Closed-form bounds for a benzenoid C₃₄H₂₀ hydrocarbon of eight rings in the Hubbard model

The molecule is C₃₄H₂₀, with the SMILES c1ccc2c(c1)ccc1cc3c(ccc4c3ccc3ccc5c6ccccc6ccc5c34)cc12. Its 34 carbons, numbered in that order, have one π orbital each, and the 41 bonds are 1–2–3–4–5–6, 7–8–…–32, 33–34, 1–6, 4–34, 5–7, 9–34, 11–16, 12–33, 15–32, 19–32, 22–31 and 23–28. The Hamiltonian is H = −t Σ hᵢⱼ + U Σ nᵢ↑nᵢ↓, where hᵢⱼ = Σσ (c†ᵢσ cⱼσ + h.c.) hops along a bond. Here t = 1 and U = 12, so energies are in units of t.

We bracket E₀, the lowest energy of this finite lattice model with 34 π electrons, from the bond graph and its spectrum. Working figures are rounded, while bounds come from interval arithmetic.

Bounds are rounded outwards (lower ones down, upper ones up), and working figures to the nearest. Gaps and percentages come from the printed bounds.

The graph is bipartite, with the 17 atoms 1, 3, 5, 8, 10, 12, 14, 16, 18, 20, 22, 24, 26, 28, 30, 32 and 34 on one sublattice and 17 on the other, so by Lieb's theorem the ground state has spin 0. Its adjacency matrix A has no zero eigenvalues, and the eigenvalues are ±x, where y = x² solves y¹⁷ − 41y¹⁶ + 758y¹⁵ − … − 2500 = 0. So x = 2.58080, 2.46180, 2.29034, 2.05983, 1.77998, 1.65680, 1.54648, 1.41421 (twice), 1.26866, 1.17076, 1.05276, 0.91727, 0.75502, 0.68756, 0.57468 and 0.42741. Dropping the repulsion gives E₀ ≥ −2Σx ≥ −48.118.

Langer and Mattis's bound splits H − 102 by spin, into two copies of Tσ + 3Σsᵢ(nᵢσ − ½), where Tσ is one spin's hopping and sᵢ = 2nᵢ,−σ − 1 = ±1 is conserved. With s the diagonal matrix of those signs, each is at least −½tr√(A² + 9 − 3(As + sA)). Changing sign on one sublattice reverses only the last term, so by concavity it can be dropped:
E₀ ≥ 102 − tr√(A² + 9) ≈ 102 − 2(3.9573 + 3.8808 + 3.7743 + 3.6391 + 3.4883 + 3.4271 + 3.3751 + 2×3.3166 + 3.2572 + 3.2204 + 3.1794 + 3.1371 + 3.0936 + 3.0778 + 3.0545 + 3.0303) = −12.4510, and the certified bound is E₀ ≥ −12.452.

Counting closed walks avoids the eigenvalues. From tr A² = 82, Jensen's inequality gives E₀ ≥ 102 − 34√(41/17 + 9) ≥ −12.857. The graph has 41 bonds, 62 two-bond paths, 95 three-bond paths, 14 three-armed stars and eight 6-cycles, so tr A⁴ = 2×41 + 4×62 = 330 and tr A⁶ = 2×41 + 12×62 + 6×95 + 12×14 + 12×8 = 1660. The Gauss rule with these moments of y = x² has nodes at the roots of 1124y² − 7345y + 6805, 1.1176 and 5.4171, with weights 23.7660 and 10.2340. It can only overestimate √(y + 9), whose fourth derivative is negative, so E₀ ≥ −12.454, which recovers 99.5% of the 0.405 that Jensen lost.

For upper bounds, let the two spins fill the negative levels of −A with opposite staggered potentials ±Δ. At Δ = 5.8, with ω = √(x² + Δ²), each eigenvalue ±x contributes −x²/ω to the hopping energy and Δ/ω to the total staggered moment.

x | eigenvalues | ω | x²/ω | Δ/ω
2.58080 | 2 | 6.34827 | 1.04919 | 0.91363
2.46180 | 2 | 6.30083 | 0.96185 | 0.92051
2.29034 | 2 | 6.23584 | 0.84121 | 0.93011
2.05983 | 2 | 6.15491 | 0.68935 | 0.94234
1.77998 | 2 | 6.06699 | 0.52222 | 0.95599
1.65680 | 2 | 6.03200 | 0.45507 | 0.96154
1.54648 | 2 | 6.00263 | 0.39843 | 0.96624
1.41421 | 4 | 5.96992 | 0.33501 | 0.97154
1.26866 | 2 | 5.93713 | 0.27109 | 0.97690
1.17076 | 2 | 5.91698 | 0.23165 | 0.98023
1.05276 | 2 | 5.89477 | 0.18801 | 0.98392
0.91727 | 2 | 5.87209 | 0.14329 | 0.98772
0.75502 | 2 | 5.84894 | 0.09746 | 0.99163
0.68756 | 2 | 5.84061 | 0.08094 | 0.99305
0.57468 | 2 | 5.82840 | 0.05666 | 0.99513
0.42741 | 2 | 5.81573 | 0.03141 | 0.99730

The hopping energy is −13.37570, and the moment per atom is m = 0.967019. Each atom's double occupancy is (1 − mᵢ²)/4, and uneven moments only lower the total, so this spin-density wave's repulsion is at most 102(1 − m²) ≈ 6.61717, and E₀ ≤ −6.758. A self-consistent unrestricted determinant reaches −6.762.

A product of singlets puts the six-electron ground state on the hexagons {1, 2, 3, 4, 5, 6}, {9, 10, 11, 12, 33, 34}, {15, 16, 17, 18, 19, 32} and {22, 23, 28, 29, 30, 31} (at most −1.3998 each) and the two-electron one on 7–8, 13–14, 20–21, 24–25 and 26–27 (6 − √40 = −0.32456 each). The other 12 bonds average to zero, so E₀ ≤ −7.221.

With the product of singlets, −12.452 ≤ E₀ ≤ −7.221, a gap of 72% of that state's binding energy from separate atoms. Redoing the closed-form constructions at other U, with Δ retuned (to 0, the free determinant, for U ≤ 2), gives:

U | E₀ ≥ | ≤ spin-density wave | ≤ product of singlets | gap to the best of these
0.5 | −44.108 | −43.867 | −37.928 | 0.55%
1 | −40.560 | −39.617 | −34.212 | 2.4%
2 | −34.664 | −31.117 | −27.817 | 11%
4 | −26.336 | −18.774 | −18.816 | 40%
8 | −17.151 | −10.004 | −10.553 | 63%
16 | −9.690 | −5.092 | −5.472 | 77%